Two-electron density-matrix bounds for triplet BeN⁺, (4e, 7o)

The bond length is set to 1.61 Å. H is the Coulomb Hamiltonian of 4 electrons in the 7 natural orbitals of a ³A₂ CASSCF/cc-pVDZ solution, with 3 inner orbitals (3 a₁) kept full. This finite model is defined by its integrals in double precision, and its lower bounds say nothing about the continuum.

Orbitals (C2v labels; main atomic weights; outer means beyond the valence shells):
1 (a₁): σ; N 2p 74%, Be 2s 19%
2 (b₁), 3 (b₂): N 2pπ
4 (a₁): σ*; Be 2s 62%, N 2p 22%, non-valence 13%
5 (b₁), 6 (b₂): Be 2pπ
7 (a₁): partly outer σ

The determinant Φ with occupations |2110000⟩ and unpaired spins up lies at −68.6651 hartree. E is H's lowest triplet eigenvalue, in millihartree (mEh) from there, and −E will be called the correlation energy. How closely does each positivity condition bound E, and what does it forbid?

Energy bounds are rounded outwards (lower ones down, upper ones up). The gaps and percentages that follow come from the printed numbers, and are rounded down where marked ≥.

⟨H⟩ is linear in the one- and two-electron density matrices (the moments), so its minimum under conditions that every state obeys is a lower bound, here certified in interval arithmetic. The minimizing moments are called the optimum. With annihilators a, occupations n = a†a and their total N, ⟨B†B⟩ ≥ 0 for any linear combination B of monomials aa (D), a†a† (Q) or a†a (G). For aaa (T1) or a†aa (T2), the three-electron terms cancel in ⟨B†B + BB†⟩ ≥ 0. With S_z = S = 1, the sum rules are ⟨X(N↑ − 3)⟩ = ⟨X(N↓ − 1)⟩ = ⟨XS₊⟩ = 0 for X = 1 or a†a. They fix 3 ↑↑, 3 ↑↓ and 0 ↓↓ electron pairs, and 6, 24 and 15 hole pairs. The 503 distinct moments fill blocks of these sizes.
operators | A₁ | A₂ | B₁ | B₂
D, Q, ΔS_z = 0 | 17 | 8 | 12 | 12
D, Q, ΔS_z = ±1 | 5 | 4 | 6 | 6
G, ΔS_z = 0 | 34 | 16 | 24 | 24
G, ΔS_z = ±1 | 17 | 8 | 12 | 12
T1, ΔS_z = ±1/2 | 39 | 36 | 36 | 36
T1, ΔS_z = ±3/2 | 7 | 12 | 8 | 8
T2, ΔS_z = ±1/2 | 138 | 108 | 122 | 122
T2, ΔS_z = ±3/2 | 39 | 36 | 36 | 36

H couples Φ by V = 127 mEh to a function with occupations |0112000⟩ that lies Δ = 795 above it, so those two alone reach about Δ/2 − √(V² + Δ²/4) = −20. Full CI (56 ³A₂ functions) gives a state Ψ with the leading weights |2110000⟩ 0.946, |0112000⟩ 0.015, |1111000⟩ 0.012, |1011100⟩ 0.0086, |1101010⟩ 0.0086, |2000110⟩ 0.0024 and occupations 1.930, 0.988, 0.988, 0.062, 0.014, 0.014, 0.004. Ψ proves E ≤ −55.0894 and is numerically exact, so a lower bound's gap to that is its own slack. Among cheaper upper bounds, CISD (31 functions) gives −52.8 and CISDT (51 functions) gives −54.56, with excitations counted by orbital occupations.

In the ladder, Pauli caps each spin orbital at one electron. An eigenvalue is the least value of a condition's mean square over B with coefficients of norm 1, and the last column has those below −10⁻⁵ of the next two conditions, at each optimum.
conditions | E ≥ | gap | gap over −E | seconds | eigenvalues
D | −193.7 | 138.6106 | 252% | 0.1 | Q −0.56, G −1.1
D+Pauli | −187.2 | 132.1106 | 240% | 0.2 | Q −0.23, G −0.35
DQ | −174.1 | 119.0106 | 216% | 0.2 | G −0.36, T1 −0.16
DG | −56.283 | 1.1936 | 2.2% | 0.3 | Q −0.00016, T1 −0.00086
DQG | −56.280 | 1.1906 | 2.2% | 0.3 | T1 −0.00081, T2 −0.0010
DQG+T1 | −56.090 | 1.0006 | 1.8% | 0.6 | T2 −0.00086
DQG+T2 | −55.1006 | 0.0112 | 0.020% | 3.7 | –
DQG+T1+T2 | −55.1006 | 0.0112 | 0.020% | 3.4 | –

The D+Pauli optimum violates Q, for example on orbitals 1 [σ] and 2 [N 2pπ]. Take B₁ = a†₂↑a†₂↓ and B₂ = a†₁↑a†₁↓.
rounded mean of | Ψ | D+Pauli
B₁†B₁ = (1−n₂↑)(1−n₂↓) = 1 − n₂↑ − n₂↓ + n₂↑n₂↓ | 0.012 | 0.147
B₂†B₂ = (1−n₁↑)(1−n₁↓) = 1 − n₁↑ − n₁↓ + n₁↑n₁↓ | 0.019 | 0.098
B₁†B₂ = a₂↓a₂↑a†₁↑a†₁↓ = a†₁↑a†₁↓a₂↓a₂↑ | 0.000 | −0.256
In the last column the cross term's size exceeds the Cauchy–Schwarz limit √(0.147×0.098) = 0.120. For B = B₁ + B₂, ⟨B†B⟩ = 0.147 + 0.098 − 2×0.256 = −0.267, against 0.031 in Ψ. In all, Q closes 9.9% of the D+Pauli gap. Imposing this 2×2 block alone gives E ≥ −186.8, or 3.1% of the gain from Q. All of Q on these 2 orbitals gives E ≥ −186.8, or 3.1% of that gain.

The DQ optimum violates G, for example on orbitals 1 [σ], 2 [N 2pπ], 4 [σ*] and 5 [Be 2pπ]. Take B₁ = a†₅↑a₂↑, B₂ = a†₄↓a₁↓ and B₃ = a†₁↑a₄↑.
rounded mean of | Ψ | DQ
B₁†B₁ = n₂↑(1−n₅↑) = n₂↑ − n₂↑n₅↑ | 0.983 | 0.927
B₂†B₂ = n₁↓(1−n₄↓) = n₁↓ − n₁↓n₄↓ | 0.958 | 0.903
B₃†B₃ = (1−n₁↑)n₄↑ = n₄↑ − n₁↑n₄↑ | 0.024 | 0.063
B₁†B₂ = a†₂↑a₅↑a†₄↓a₁↓ = −a†₂↑a†₄↓a₅↑a₁↓ | 0.011 | 0.004
B₁†B₃ = a†₂↑a₅↑a†₁↑a₄↑ = a†₁↑a†₂↑a₅↑a₄↑ | −0.049 | −0.239
B₂†B₃ = a†₁↓a₄↓a†₁↑a₄↑ = a†₁↑a†₁↓a₄↓a₄↑ | −0.121 | −0.242
For B = B₁ + B₂ + 3B₃, the last column gives ⟨B†B⟩ = 0.927 + 0.903 + 9×0.063 + 2×0.004 − 6×0.239 − 6×0.242 = −0.481, against 1.159 in Ψ. In all, G closes 99% of the DQ gap. Imposing this 3×3 block alone gives E ≥ −167.4, or 5.7% of the gain from G. All of G on these 4 orbitals gives E ≥ −147.4, or 23% of that gain.

The DG optimum violates Q, for example on orbitals 2, 3 [N 2pπ] and 5, 6 [Be 2pπ]. Take B₁ = a†₅↑a†₆↑, B₂ = a†₂↑a†₆↑ and B₃ = a†₂↑a†₃↑.
rounded mean of | Ψ | DG
B₁†B₁ = (1−n₅↑)(1−n₆↑) = 1 − n₅↑ − n₆↑ + n₅↑n₆↑ | 0.97735 | 0.97710
B₂†B₂ = (1−n₂↑)(1−n₆↑) = 1 − n₂↑ − n₆↑ + n₂↑n₆↑ | 0.01305 | 0.01394
B₃†B₃ = (1−n₂↑)(1−n₃↑) = 1 − n₂↑ − n₃↑ + n₂↑n₃↑ | 0.00274 | 0.00302
B₁†B₂ = −(1 − n₆↑)a†₂↑a₅↑ | 0.00274 | 0.00276
B₁†B₃ = a₆↑a₅↑a†₂↑a†₃↑ = a†₂↑a†₃↑a₆↑a₅↑ | 0.04865 | 0.05433
B₂†B₃ = −(1 − n₂↑)a†₃↑a₆↑ | 0.00139 | 0.00156
For B = B₁ + 2B₂ − 17B₃, the last column gives ⟨B†B⟩ = 0.97710 + 4×0.01394 + 289×0.00302 + 4×0.00276 − 34×0.05433 − 68×0.00156 = −0.03662, against 0.08375 in Ψ. In all, Q closes 0.3% of the DG gap. Imposing this 3×3 block alone gives E ≥ −56.281, or 67% of the gain from Q. All of Q on these 4 orbitals gives E ≥ −56.280, or 100% of that gain.

The DQG optimum violates T1, for example on orbitals 1 [σ], 2 [N 2pπ] and 5 [Be 2pπ]. Take B₁ = a₂↑a₁↓a₁↑, B₂ = a₅↓a₅↑a₂↑ and B₃ = a₅↑a₂↓a₂↑ (braces are anticommutators).
rounded mean of | Ψ | DQG
{B₁†, B₁} = n₁↑n₁↓n₂↑ + (1−n₁↑)(1−n₁↓)(1−n₂↑) = 1 − n₁↑ − n₁↓ − n₂↑ + n₁↑n₁↓ + n₁↑n₂↑ + n₁↓n₂↑ | 0.94698 | 0.94267
{B₂†, B₂} = n₂↑n₅↑n₅↓ + (1−n₂↑)(1−n₅↑)(1−n₅↓) | 0.00429 | 0.00461
{B₃†, B₃} = n₂↑n₂↓n₅↑ + (1−n₂↑)(1−n₂↓)(1−n₅↑) | 0.00057 | 0.00036
{B₁†, B₂} = [n₂↑ + (1−n₂↑)]a†₁↑a†₁↓a₅↓a₅↑ = a†₁↑a†₁↓a₅↓a₅↑ | −0.02777 | −0.02815
{B₁†, B₃} = [n₂↑ + (1−n₂↑)]a†₁↑a†₁↓a₅↑a₂↓ = a†₁↑a†₁↓a₅↑a₂↓ | 0.00742 | 0.00778
{B₂†, B₃} = −[n₂↑n₅↑ − (1−n₂↑)(1−n₅↑)]a†₅↓a₂↓ = (1 − n₂↑ − n₅↑)a†₅↓a₂↓ | 0.00109 | 0.00123
For B = B₁ + 12B₂ − 34B₃, the last column gives ⟨B†B + BB†⟩ = 0.94267 + 144×0.00461 + 1156×0.00036 − 24×0.02815 − 68×0.00778 − 816×0.00123 = −0.18565, against 0.16318 in Ψ. In all, T1 closes 16% of the DQG gap. Imposing this 3×3 block alone gives E ≥ −56.278, or 1.1% of the gain from T1. All of T1 on these 3 orbitals gives E ≥ −56.278, or 1.1% of that gain.

The DQG optimum violates T2, for example on orbitals 1 [σ], 2 [N 2pπ], 4 [σ*] and 5 [Be 2pπ]. Take B₁ = a†₁↓a₅↑a₄↑ and B₂ = a†₅↓a₅↑a₂↑.
rounded mean of | Ψ | DQG
{B₁†, B₁} = (1−n₁↓)n₄↑n₅↑ + n₁↓(1−n₄↑)(1−n₅↑) = n₁↓ − n₁↓n₄↑ − n₁↓n₅↑ + n₄↑n₅↑ | 0.9475 | 0.9430
{B₂†, B₂} = n₂↑n₅↑(1−n₅↓) + (1−n₂↑)(1−n₅↑)n₅↓ | 0.0006 | 0.0000
{B₁†, B₂} = [n₅↑ + (1−n₅↑)]a†₄↑a†₅↓a₂↑a₁↓ = a†₄↑a†₅↓a₂↑a₁↓ | 0.0213 | 0.0220
In the last column B₂ has a mean square of about zero, which by Cauchy–Schwarz leaves no room for such a cross term. For B = B₁ − 27B₂, ⟨B†B + BB†⟩ = 0.9430 + 729×0.0000 − 54×0.0220 = −0.2450, against 0.2347 in Ψ. In all, T2 closes 99.1% of the DQG gap. Imposing this 2×2 block alone gives E ≥ −56.228, or 4.4% of the gain from T2. All of T2 on these 4 orbitals gives E ≥ −56.208, or 6.1% of that gain.

T2 closes 99% of the DQG+T1 gap. Its eigenvalue −0.00086 at that optimum belongs to B = 0.33 n₅↑a₄↑ + 0.33 n₆↑a₄↑ + 0.29 n₄↓a₄↑ + 0.29 a†₄↑a₇↑a₁↑ + 0.27 a†₄↓a₇↑a₁↓ + …

The optima's moments, here and above, are uncertified. In this selection, n with no arrow counts both spins, and S is an orbital's spin.
rounded mean of | Ψ | DQG+T1+T2 | DQG+T1 | DQG | DQ
n₁ | 1.930 | 1.929 | 1.925 | 1.924 | 1.834
n₂, n₃ | 0.988 | 0.988 | 0.987 | 0.988 | 0.936
n₄ | 0.062 | 0.063 | 0.066 | 0.067 | 0.137
n₅, n₆ | 0.014 | 0.014 | 0.015 | 0.015 | 0.071
n₇ | 0.004 | 0.004 | 0.005 | 0.005 | 0.015
a†₄↑a†₄↓a₁↓a₁↑ | −0.121 | −0.121 | −0.126 | −0.126 | −0.242
a†₅↑a†₅↓a₁↓a₁↑ | −0.028 | −0.028 | −0.028 | −0.028 | −0.042
a†₇↑a†₇↓a₁↓a₁↑ | −0.027 | −0.027 | −0.028 | −0.029 | −0.041
S₂·S₃ | 0.244 | 0.244 | 0.244 | 0.244 | 0.218
S₁·S₄ | −0.008 | −0.008 | −0.008 | −0.008 | −0.002

So −55.1006 ≤ E ≤ −55.0894. CISD provably holds at least 52.8/56.280 ≥ 93.8% of the correlation energy by DQG, and 52.8/55.1006 ≥ 95.8% by DQG+T1+T2.